An electron around a charged core in a ring with a Robin wall: local-energy bounds

In effective atomic units, H = −½∇² − 1/r acts in the 2D continuum region 1 < r < 2, with ∂ψ/∂r = 0.25ψ at r = 1 and ψ = 0 at r = 2. States go as e^(imφ). Bound E, the lowest level with m = 0, from both sides. Levels are counted within that sector.

Bounds, including intermediate ones, are rounded outwards (lower ones down, upper ones up). Gaps and shortfalls come from the printed numbers.

Since −1/r ≥ −1, and the lowest level without it is at least 1.805, E ≥ 0.8050.

Put r = 1 + x and write the radial function as f(x). On 0 < x < 1,
  Hf = [−(1 + x)f″ − f′ − 2f]/(2 + 2x).
The boundary conditions are f′(0) = (1/4)f(0) and f(1) = 0. If f > 0 inside, E lies between the extremes of the local energy e = Hf/f (Barta). For e to stay finite, f needs f″(1) = −½f′(1).

For f = a₀ + a₁x + a₂x² + a₃x³ that means a₀ − 4a₁ = 0, a₀ + a₁ + a₂ + a₃ = 0 and a₁ + 6a₂ + 15a₃ = 0, so f = 36 + 9x − 74x² + 29x³ = (1 − x)(36 + 45x − 29x²). Then e = (67 + 171x + 58x²)/(72 + 162x + 32x² − 58x³), which is least at x = 0 and greatest at x = 1, so 67/72 ≤ E ≤ 37/26.

Degree 5 allows:
  f = (1 − x)(20 + 25x − 18x² + x⁴) = 20 + 5x − 43x² + 18x³ + x⁴ − x⁵,
  f′ = 5 − 86x + 54x² + 4x³ − 5x⁴,
  f″ = −86 + 108x + 12x² − 20x³,
  (2 + 2x)·Hf = 41 + 54x − 88x² − 32x³ + 23x⁴ + 2x⁵,
  e = (41 + 95x + 7x² − 25x³ − 2x⁴)/(40 + 90x + 14x² − 36x³ + 2x⁴ + 2x⁵).
Expand both polynomials in x^j(1 − x)^(5 − j):
j | numerator | denominator | ratio
0 | 41 | 40 | 1.0250
1 | 300 | 290 | 1.0345
2 | 797 | 774 | 1.0297
3 | 976 | 946 | 1.0317
4 | 554 | 532 | 1.0414
5 | 116 | 112 | 1.0357
The denominators are positive, so f has no other zero and e is a weighted mean of the ratios. Rows 0 and 4 prove 1.0250 ≤ E ≤ 1.0414. Subdivision sharpens that to 1.0250 ≤ E ≤ 1.0374, with e least at x = 0.

Degree 9 does better:
  f = (1 − x)(1876 + 2345x − 1701x² + 34x³ + 24x⁴ + 85x⁵ − 54x⁶ + 18x⁷ − 3x⁸) = 1876 + 469x − 4046x² + 1735x³ − 10x⁴ + 61x⁵ − 139x⁶ + 72x⁷ − 21x⁸ + 3x⁹,
  f′ = 469 − 8092x + 5205x² − 40x³ + 305x⁴ − 834x⁵ + 504x⁶ − 168x⁷ + 27x⁸,
  f″ = −8092 + 10410x − 120x² + 1220x³ − 4170x⁴ + 3024x⁵ − 1176x⁶ + 216x⁷,
  (2 + 2x)·Hf = 3871 + 4836x − 7403x² − 4530x³ + 2665x⁴ + 1858x⁵ − 2074x⁶ + 984x⁷ − 201x⁸ − 6x⁹,
  e = (3871 + 8707x + 1304x² − 3226x³ − 561x⁴ + 1297x⁵ − 777x⁶ + 207x⁷ + 6x⁸)/(3752 + 8442x + 1288x² − 3334x³ + 116x⁴ + 218x⁵ + 62x⁶ − 72x⁷ + 30x⁸ − 6x⁹).
Expand both polynomials in x^j(1 − x)^(9 − j):
j | numerator | denominator | ratio
0 | 3871 | 3752 | 1.031716
1 | 43546 | 42210 | 1.031651
2 | 210316 | 203896 | 1.031487
3 | 574862 | 557226 | 1.031650
4 | 982805 | 952664 | 1.031639
5 | 1092978 | 1059560 | 1.031540
6 | 792677 | 768414 | 1.031575
7 | 362194 | 351068 | 1.031692
8 | 94739 | 91840 | 1.031566
9 | 10828 | 10496 | 1.031631
Rows 2 and 0, rounded outwards, prove 1.031486 ≤ E ≤ 1.031717. Subdivision sharpens that to 1.031597 ≤ E ≤ 1.031717, with e least near x = 0.27.

The next level in the sector is Δ ≈ 10.0 higher. Polynomials fitted to flatten e about a numerical solution's energy, checked exactly, give:
degree | lower | upper | gap/Δ | seconds
5 | 1.0305 | 1.0327 | 2.2e-4 | 0.009
7 | 1.03146 | 1.03177 | 3.1e-5 | 0.01
9 | 1.0316095 | 1.0316192 | 9.7e-7 | 0.01

At E ≈ 1.0316 the eigenfunction's series begins 1 + 0.25x − 2.16x² + 0.925x³ − 0.00618x⁴ + 0.0396x⁵, and f/1876 begins 1 + 0.25x − 2.16x² + 0.925x³ − 0.00533x⁴ + 0.0325x⁵. The printed f of degree 9 has ⟨r⟩ ≈ 1.322, against 1.322 for the eigenfunction (both uncertified). Its bounds are 1.2e-5 Δ apart, while its mean energy agrees with E to 1e-8 Δ. The comparison bound falls short of the best upper bound by 0.023 Δ (potential's minimum).

The sector's lowest level of H + g/r is concave in g, with slope ⟨1/r⟩. Local-energy bounds put it above 1.8050 at g = 1, above 0.2555 at g = −1 and below 1.0317 at g = 0. The two chords give 0.7733 ≤ ⟨1/r⟩ ≤ 0.7762.